A moment bootstrap for the Kondo–Hubbard model on the triangular lattice at n = 1

Spin-½ electrons move on an infinite two-dimensional lattice. Each site i also has a localized spin ½, labelled i′. The bond vectors, in the lattice basis, are (1,0), (0,1), (1,1). Each site has six bonds.

  H = −Σ_bonds t T_ij + Σ_sites [U d_i + J_K S_i·S_i′],

with T_ij = Σ_σ (c†_iσ c_jσ + h.c.), n_i = n_i↑ + n_i↓, d_i = n_i↑ n_i↓ and S_i the spin at i. Here t = 1, U = 1 and J_K = 3. There is n = 1 electron per site, and e is the ground-state energy per site. Which families of operators raise the lower bound on e most?

Bounds on e are rounded outwards (lower ones down, upper ones up). Gaps and percentages come from the rounded bounds.

For any operators O_a, the matrix ⟨O_a† O_b⟩ is positive semidefinite. The expectation values (moments) of a ground state averaged over the symmetries of H obey this. So the least energy of all symmetric moments that do, and that have the given density, is a lower bound, which a sum of squares certifies. Sites are named by position, so 10 is the site at (1,0). The equation of motion
  [c↑(11), H] = −[c↑(00) + c↑(01) + c↑(10) + c↑(12) + c↑(21) + c↑(22)] + n↓(11) c↑(11) + 1.5(S(11′)·σ c(11))↑
suggests which O to try, with σ the Pauli matrices.

Positive density matrices on single bonds, kept throughout, give e ≥ −5.9555. At that optimum the amplitudes g = ⟨c†_i↑ c_j↑⟩ around the unprimed orbital of a site have Σg² = 6 × 0.477² ≈ 1.365, above Pauli's limit ⟨n↑⟩(1 − ⟨n↑⟩) = 0.500 × 0.500 ≈ 0.250. Operators are taken from windows: those of radius 0 to 2, counted in bonds, around the sites 00 01 02 11 12 hold 5, 16 and 33 sites. Taking as O every c_i and c†_i in the largest window gives −4.0175. That optimum has Σg² = 6 × 0.171² ≈ 0.175. The orbital is empty, spin up, spin down or doubly occupied with probabilities 0.044, 0.456, 0.456 and 0.044, for which Cauchy–Schwarz allows 0.456(√0.044 + √0.044)² ≈ 0.080, so no state has these moments. Adding b_iσ = (2n_i,−σ − 1)c_iσ and S_i′ c_i gives −2.9292. With windows of radius 0, 1 and 2 this bound is −3.2095, −2.9401 and −2.9292.

Upper bounds come from trial states. Uncorrelated sites, filled at random so as to minimize just the on-site terms, have energy −2.25. A Fermi sea among frozen local spins (hardly any net spin) gives e ≤ −1.8905. Separate strips holding 11/15 of the bonds, in matrix-product states of bond dimension 120, give e ≤ −2.6484. A gap is the distance from a lower bound to −2.6484, relative to the energy −2.25 + 2.6484 = 0.3984 gained over the uncorrelated sites.

Each round now tries every remaining family and keeps the best. One-site operators fill the window of radius 1, and the others that of radius 0, which has 7 bonds. Here a pair i, j is a bond; a triple i, j, k is any three connected sites; l is two bonds from i; ñ_i = n_i − 1. Adjoints and all spin components are included, and an index may be primed. A ground state also has ⟨[H, O]⟩ = 0, which is tried for number-conserving O of low degree whose equation needs no new moments. Trials above a size limit were skipped. Each entry is the rise of the rounded lower bound, in percent of the distance 0.2808 from −2.9292 to the upper bound, and 0 stands for anything under 0.05.
family | new moments at first | round 1 | round 2 | round 3 | round 4 | round 5 | round 6
{n_i, n_i², S_i S_i′, S_i, c†_i c_j} | 147 | 0 | 0 | 0 | 0 | 0.1 | 0.1
{c_i c_i, c_i c_j} | 28 | 0 | 0 | 0 | 0 | 0 | 0
ñ_i c_j | 104 | 0 | 1.1 | 0.6 | kept | kept | kept
S_i c_j | 323 | 18.4 | kept | kept | kept | kept | kept
c†_i c_j c_j | 105 | 0.2 | 0.9 | 0.6 | 0.3 | kept | kept
S_i b_j | 327 | 10.0 | 3.3 | kept | kept | kept | kept
c†_i c_j c_k | 929 | 0 | 0.8 | not tried | not tried | not tried | not tried
c_i c_j c_k | 94 | 0 | 0 | 0 | 0 | 0 | 0
c_i c_l | 8 | 0 | 0 | 0 | 0 | 0 | 0
⟨[H, O]⟩ = 0 | 0 | no equations | 0 | 0 | 0.1 | 1.2 | kept
Once c†_i c_j c_j is in, the gain from ⟨[H, O]⟩ = 0 grows from 0.1% to 1.2%. Once S_i c_j is in, the gain from ñ_i c_j grows from 0% to 1.1%. Most of what S_i b_j offered in round 1 is also supplied by S_i c_j.

In the ladder each row adds to those above it. The last columns are some uncertified means at one optimum. Sums and limits use their unrounded values.
added | moments | largest matrix | seconds for this solve alone | lower bound | gap | S_i·S_i′ | d_i | T_ij | Σg² | its Cauchy–Schwarz limit
bonds only | 36 | 10 | <0.1 | −5.9555 | 830% | −0.151 | 0.222 | 1.908 | 1.365 | 0.247
c_i | 50 | 33 | <0.1 | −4.0175 | 344% | −0.670 | 0.044 | 0.684 | 0.175 | 0.080
{b_i, S_i′ c_i} | 134 | 99 | 0.3 | −2.9292 | 70% | −0.594 | 0.064 | 0.404 | 0.061 | 0.111
S_i c_j | 457 | 127 | 2 | −2.8775 | 58% | −0.587 | 0.074 | 0.396 | 0.059 | 0.126
S_i b_j | 913 | 155 | 3 | −2.8683 | 55% | −0.587 | 0.076 | 0.394 | 0.058 | 0.129
ñ_i c_j | 1096 | 169 | 6 | −2.8665 | 55% | −0.587 | 0.076 | 0.394 | 0.058 | 0.129
c†_i c_j c_j | 1286 | 183 | 7 | −2.8656 | 55% | −0.587 | 0.077 | 0.393 | 0.058 | 0.130
⟨[H, O]⟩ = 0 | 1286 | 183 | 7 | −2.8621 | 54% | −0.599 | 0.073 | 0.379 | 0.054 | 0.124
{n_i, n_i², S_i S_i′, S_i, c†_i c_j} | 1407 | 183 | 8 | −2.8617 | 54% | −0.600 | 0.073 | 0.379 | 0.054 | 0.124
A spin with six neighbours has Σ_j S_i·S_j ≥ −2. In the row 'bonds only', the unprimed orbital of a site holds a spin with probability 0.556, which allows −1.112, yet the sum is −2.244. The later rows respect this to 0.01 on that orbital.

From the bound −2.8617 after round 6, leaving out {b_i, S_i′ c_i} costs 0.3346; c_i costs 0.3315; S_i c_j costs 0.0375; S_i b_j costs 0.0078; c†_i c_j c_j costs 0.0041; ñ_i c_j costs 0.0039; ⟨[H, O]⟩ = 0 costs 0.0037; {n_i, n_i², S_i S_i′, S_i, c†_i c_j} costs 0.0004.

The gap 0.2133 of the best bound splits among the terms of H by the difference of their uncertified means:
term | coefficient per site | mean in the bound | in the best trial state | part of the gap
S_i·S_i′ | 3 | −0.5995 | −0.6441 | −0.134
d_i | 1 | 0.0728 | 0.0611 | −0.012
T_ij | −3 | 0.3786 | 0.2591 | 0.359

Result: −2.8617 ≤ e ≤ −2.6484, a gap of 54%.